Four electrons on a sphere

Four electrons move on a continuous sphere of radius R = 3 bohr. In units of R and ħ²/mR², and with angular momenta l, H = Σ½lᵢ² + ΣV over six pairs, with V = 3/r along the chord r. E is the lowest level of symmetry ³P°.

Bounds are rounded outwards (lower ones down, upper ones up); a tiny safety margin can shift even round values. Gaps come from the printed numbers.

Shells l = 0, 1, 2, 3, … have energies 0, 1, 3, 6, … This symmetry first occurs in the configuration sp³, and has 1, 1, 2, 4, 1, 1, 4, … multiplets at kinetic energies 3, 4, 6, 7, 8, 9, 10, … So r ≤ 2 gives E ≥ 3 + 6 × 1.5 = 12.

In Legendre polynomials 1/r = ΣPₖ and r = 4/3 − (4/5)P₁ − (4/21)P₂ − … By exchange symmetry and angular momentum J, that state and the first of some other symmetries have these numbers of pairs.
pair | J | ⟨1/r⟩ = ⟨P₀⟩ + ⟨P₁⟩ + … | ⟨r⟩ | ³P° | ¹P° | ⁵S° | ³S°
sp, antisymmetric | 1 | 1 − 1/3 = 2/3 | 8/5 | 5/2 | 3/2 | 3 | 1
sp, symmetric | 1 | 1 + 1/3 = 4/3 | 16/15 | 1/2 | 3/2 | 0 | 2
p², antisymmetric | 1 | 1 + 0 − 1/5 = 4/5 | 48/35 | 3/2 | 3/2 | 3 | 3
p², symmetric | 0 | 1 + 0 + 2/5 = 7/5 | 44/35 | 2/3 | 2/3 | 0 | 0
p², symmetric | 2 | 1 + 0 + 1/25 = 26/25 | 232/175 | 5/6 | 5/6 | 0 | 0
For ³P°, first order is 3 + 3 × (1.6667 + 0.6667 + 1.2000 + 0.9333 + 0.8667), so E ≤ 19.001. Bazley's V ≥ Π(ΠV⁻¹Π)⁻¹Π, with Π projecting on this configuration, puts 1/⟨r⟩ for ⟨1/r⟩, giving 3 + 3 × (1.5625 + 0.4688 + 1.0938 + 0.5303 + 0.6286) ≈ 15.852, but the untouched levels start at 4, so only that much is proved.

Projecting V + c on all products under a kinetic cut leaves the others above cut − 6c. For example 1/(V + 1.3) ≈ 0.273 − 0.117P₁ − 0.0482P₂ − 0.0258P₃ − … Against Rayleigh–Ritz there, relative to the Coulomb shift 14.0:
cut | multiplets | c | lower | upper | gap | time
7 | 4 | 0 | 7.000 | 17.968 | 78% | 30 ms
11 | 14 | 0 | 11.000 | 17.326 | 45% | 90 ms
15 | 33 | 0 | 15.000 | 17.097 | 15% | 0.23 s
19 | 69 | 0.3 | 16.930 | 17.066 | 0.97% | 0.52 s
25 | 139 | 1.3 | 16.960 | 17.047 | 0.62% | 1.9 s
At the last cut c = 0 would give 16.949. Altogether 16.960 ≤ E ≤ 17.047. In the trial state's main configurations, the projected (and trial) state has weight 0.697 (0.659) in sp³, 0.168 (0.181) in s²pd, 0.068 (0.078) in spd², 0.045 (0.051) in p³d and 0.009 (0.012) in p²df, and its pairs average P₁ ≈ −0.211 (−0.213), P₂ ≈ −0.026 (−0.031) and P₃ ≈ −0.035 (−0.040).

The same method encloses those other symmetries' lowest levels.
symmetry | first in | first order | lowest level | against E
¹P° | sp³ | 3 + 3 × (1.0000 + 2.0000 + 1.2000 + 0.9333 + 0.8667) ≈ 21.000 | [18.06, 18.24] | 1.013 to 1.280 above
⁵S° | sp³ | 3 + 3 × (2.0000 + 2.4000) ≈ 16.200 | [15.805, 15.819] | 1.141 to 1.242 below
³S° | sp³ | 3 + 3 × (0.6667 + 2.6667 + 2.4000) ≈ 20.200 | [17.78, 17.92] | 0.733 to 0.960 above